Enclosing the natural occupation numbers of 1,4-dinitrobenzene

1,4-Dinitrobenzene, C₆H₄N₂O₄, has the SMILES O=[N+]([O-])c1ccc([N+](=O)[O-])cc1, whose order numbers its heavy atoms. It is held planar, with these (y, z) in Å and their images under y → −y and z → −z: O1 (1.09, 3.41), N2 (0, 2.84), C4 (0, 1.37), C5 (1.22, 0.70). Hydrogens lie on the outer bisectors, with C–H = 1.09 Å. Ĥ is the Coulomb Hamiltonian of 8 of its 14 valence π electrons (78 electrons in all are frozen) in 9 orbitals: π₄² π₅² π₆² π₇² of Hartree–Fock (RHF) in 6-31G, and the 5 virtual π combinations closest to the STO-3G space. Its rounded integrals define a finite-basis problem, not the continuum one. Energies are in mEh, with totals counted from E(RHF) = −637.317 Eh. The Fock levels are π₄ −467, π₅ −467, π₆ −428 (32% each on C4 and C7), π₇ −404, π₈ 33 (12% each on N2 and N8), π₉ 94 (21% each on N2 and N8), π₁₀ 158, π₁₁ 202 (22% each on C4 and C7) and π₁₂ 387. Percentages are uncertified weights of orbitals on atoms and, below, of vectors in excitations i → a of the RHF determinant (only the largest are listed).

ψ is the lowest of 1368 ¹Ag states (in D₂h), and n₁ ≥ … ≥ n₉ are the eigenvalues of its spin-summed one-electron density matrix. Given sharp floors L under its energy and β under the next level, bound them from the energies E and occupations of trial states φ: configuration interaction truncated by excitation rank. Bounds are rounded outwards. Widths are taken from the printed bounds; other table entries, intermediate steps and diagnostics use unrounded values.

As an exception, sums of occupations come from their rounded bounds. The margin (±) from Weyl's inequality is rounded up.

The second ¹Ag level (19% π₄ π₅ → π₈ π₉), rounded down, is β = 147. A verified Cholesky factorization of Ĥ − β plus a rank-one term proves that only ψ lies below it (this step needs the whole matrix, and is not timed below). A converged Temple bound gives L ≈ −115.5193. By Eckart, the angle between φ and ψ has sin²θ ≤ (E − L)/(β − L). Half of any orbital's occupation is a probability, sin²α, and no measurement separates two states by more than their angle, so α moves by at most θ. By min–max this holds for each n_k.

CISDT lies 10.718 above L, so θ ≤ arcsin √(10.718/262.519) ≈ 0.2035. Its n₅ = 0.0954 has α = 0.2201, so ψ's lies between 2 sin²(0.2201 − θ) and 2 sin²(0.2201 + θ), in [0.0005, 0.3380]. Its n₄ = 1.9140 has α = 1.3619, so ψ's lies between 2 sin²(1.3619 − θ) and 2 sin²(1.3619 + θ), in [1.678, 2]. Weyl's inequality with the trace distance gives only n₅ = 0.0954 ± 0.405, which does not even prove it positive. The last column divides by the uncertified true n₅ = 0.123.
φ | dimension | ms to find φ | E − L | θ ≤ | true θ (uncertified) | n₄ of φ | of ψ | n₅ of φ | of ψ | width/n₅
RHF | 1 | <0.1 | 116 | 0.726 | 0.41 | 2 | [1.119, 2] | 0 | [0, 0.881] | 7.2
CISD | 69 | 0.5 | 11.8 | 0.214 | 0.11 | 1.9149 | [1.664, 2] | 0.0945 | [0, 0.353] | 2.9
CISDT | 273 | 3 | 10.7 | 0.204 | 0.10 | 1.9140 | [1.678, 2] | 0.0954 | [0.0005, 0.3380] | 2.7
CISDTQ | 721 | 39 | 0.549 | 0.0458 | 0.017 | 1.8899 | [1.844, 1.928] | 0.1210 | [0.081, 0.169] | 0.72
CISDTQ5 | 1112 | 140 | 0.381 | 0.0381 | 0.014 | 1.8895 | [1.852, 1.922] | 0.1215 | [0.087, 0.161] | 0.60
CISDTQ56 | 1325 | 250 | 0.00866 | 0.00575 | 0.0018 | 1.8880 | [1.882, 1.894] | 0.1230 | [0.117, 0.129] | 0.098

With CISDTQ56's θ ≤ 0.00575:
occupation | φ's natural orbital | in φ | α | in ψ
n₁ | 100% π₆ | 1.9522 | 1.4155 | [1.9486, 1.9557]
n₂ | 98% π₇ | 1.9438 | 1.4024 | [1.9399, 1.9476]
n₃ | 100% π₅ | 1.8883 | 1.3322 | [1.882, 1.894]
n₄ | 98% π₄ | 1.8880 | 1.3319 | [1.882, 1.894]
n₅ | 91% π₈ | 0.1230 | 0.2506 | [0.117, 0.129]
n₆ | 99% π₉ | 0.1071 | 0.2335 | [0.101, 0.113]
n₇ | 100% π₁₀ | 0.0503 | 0.1593 | [0.0467, 0.0540]
n₈ | 91% π₁₁ | 0.0437 | 0.1484 | [0.0403, 0.0472]
n₉ | 99% π₁₂ | 0.0035 | 0.0419 | [0.0026, 0.0046]

The weak occupations, from n₅ on, add up to [0.307, 0.348], while 8 less the others gives [0.308, 0.348]. Between 0.02 and 1.98, a common rule for choosing active orbitals, lie n₁ to n₈, and provably no others. Lowering L by 0.1 would widen n₅ to [0.104, 0.144], by 1 to [0.070, 0.190] and by 10 to [0.006, 0.369].